A Landau-level droplet of ten spin-polarized fermions at L = 75 with Coulomb repulsion: bounds from smaller clusters

Ten spin-polarized fermions in the plane are restricted to one Landau level, with orbitals of angular momentum 0, 1, 2, … and total angular momentum L = 75, which leaves 3,590 states. A pair of relative angular momentum m (odd) has the energy V_m = (2m − 1)!!/(2m)!!, which is 1/r in the lowest level, scaled. Bound the least interaction energy E.

Bounds are rounded outwards (lower ones down, upper ones up), the certificate's constant down, and the first term of each S(x) up. Gaps come from the printed numbers.

The energy is Σ V_m n_m, where n_m ≥ 0 is the mean number of pairs with that m, so conditions on the n_m bound it from below. The m of the 45 pairs sum to 10/2 times the part of L that isn't in the centre of mass, so Σ m n_m ≤ 10·75/2 = 375, a mean m ≤ 25/3. The optimum, on the convex hull of V_m, is n₇ = 15 and n₉ = 30, with V₇ = 429/2048 and V₉ ≈ 0.1855, so E ≥ 15·(429/2048) + 30·0.1855 → 8.70.

The guiding-centre structure factor at wave number √x is a mean square. Averaged over directions, that says S(x) = 5 exp(x/2) + Σ n_m L_m(x) ≥ 0, with Laguerre's L_m. With the first term rounded up, that optimum has S(0.4) ≈ 6.11 + 15·(−0.458) + 30·(−0.492) ≈ −15.5. Imposing it at 19 points up to x = 5 gives 10.60, at n₁ ≈ 1.11, n₃ ≈ 19.70, n₉ ≈ 8.03, n₁₁ ≈ 8.51, n₁₉ ≈ 5.88 and n₂₁ ≈ 1.77 (rounded afterwards). The rounded certificate is V_m ≥ 0.4036 − 0.0151 m + 0.124 L_m(0.4) + 0.105 L_m(0.5) + 0.0275 L_m(1.2) + 0.0209 L_m(1.5) for m = 1, 3, …, 75, so E ≥ 45·0.4036 − 0.0151·375 − 0.124·6.11 − 0.105·6.43 − 0.0275·9.12 − 0.0209·10.59 ≥ 10.59. The unrounded certificate, which isn't printed, proves the stronger 10.60.

Clusters give another bound. Let e_k(M) be the least energy of k particles with angular momentum M. Any k of the ten have the same energy per pair as the whole, and a mean internal M ≤ 75(k − 1)/9, so the lower convex hull of e_k over all M ≤ 75 bounds that energy. Only M near the mean are listed, but the hull also takes in the others, bounded by diagonalization or by the hull for k − 1.
k = 3, mean M ≤ 50/3: for M = 12 to 21, e₃ ≥ 0.6986, 0.6986, 0.6823, 0.6234, 0.6234, 0.6117, 0.5682, 0.5682, 0.5597, 0.5255. The hull rests on M = 15 and 18, so E ≥ (45/3)·[(4/9)·0.6234 + (5/9)·0.5682] ≥ 8.89.
k = 4, mean M ≤ 25: for M = 20 to 30, e₄ ≥ 1.4423, 1.4038, 1.3289, 1.3289, 1.305, 1.2838, 1.219, 1.219, 1.2018, 1.1857, 1.1322. The hull rests on M = 22 and 26, so E ≥ (45/6)·[(1/4)·1.3289 + (3/4)·1.219] ≥ 9.34.

From above, the best single configuration, in the orbitals 3, 4, 5, 6, 7, 8, 9, 10, 11, 12, has n₁, n₃, …, n₁₅ ≈ 8.38, 4.99, 4.74, 4.77, 4.90, 4.72, 4.30, 3.27 and, from all its unrounded n_m, E ≤ 11.40. Diagonalization gives 5.70, 8.36, 7.24, 4.72, 3.56, 3.33, 3.16, 2.73 and E ≤ 11.13.
bound | largest matrix | E ≥ | gap/11.13 | time
pairs | 1 | 8.70 | 22% | –
pairs and S(x) | 1 | 10.60 | 4.8% | 70 ms
k = 3 | 37 | 8.89 | 20% | 20 ms
k = 4 | 270 | 9.34 | 16% | 0.1 s

For L = 72 to 77, the best of these methods, rerun at each L, put E in [10.85, 11.35], [10.76, 11.23], [10.68, 11.23], [10.60, 11.13], [10.52, 11.02], [10.45, 10.92].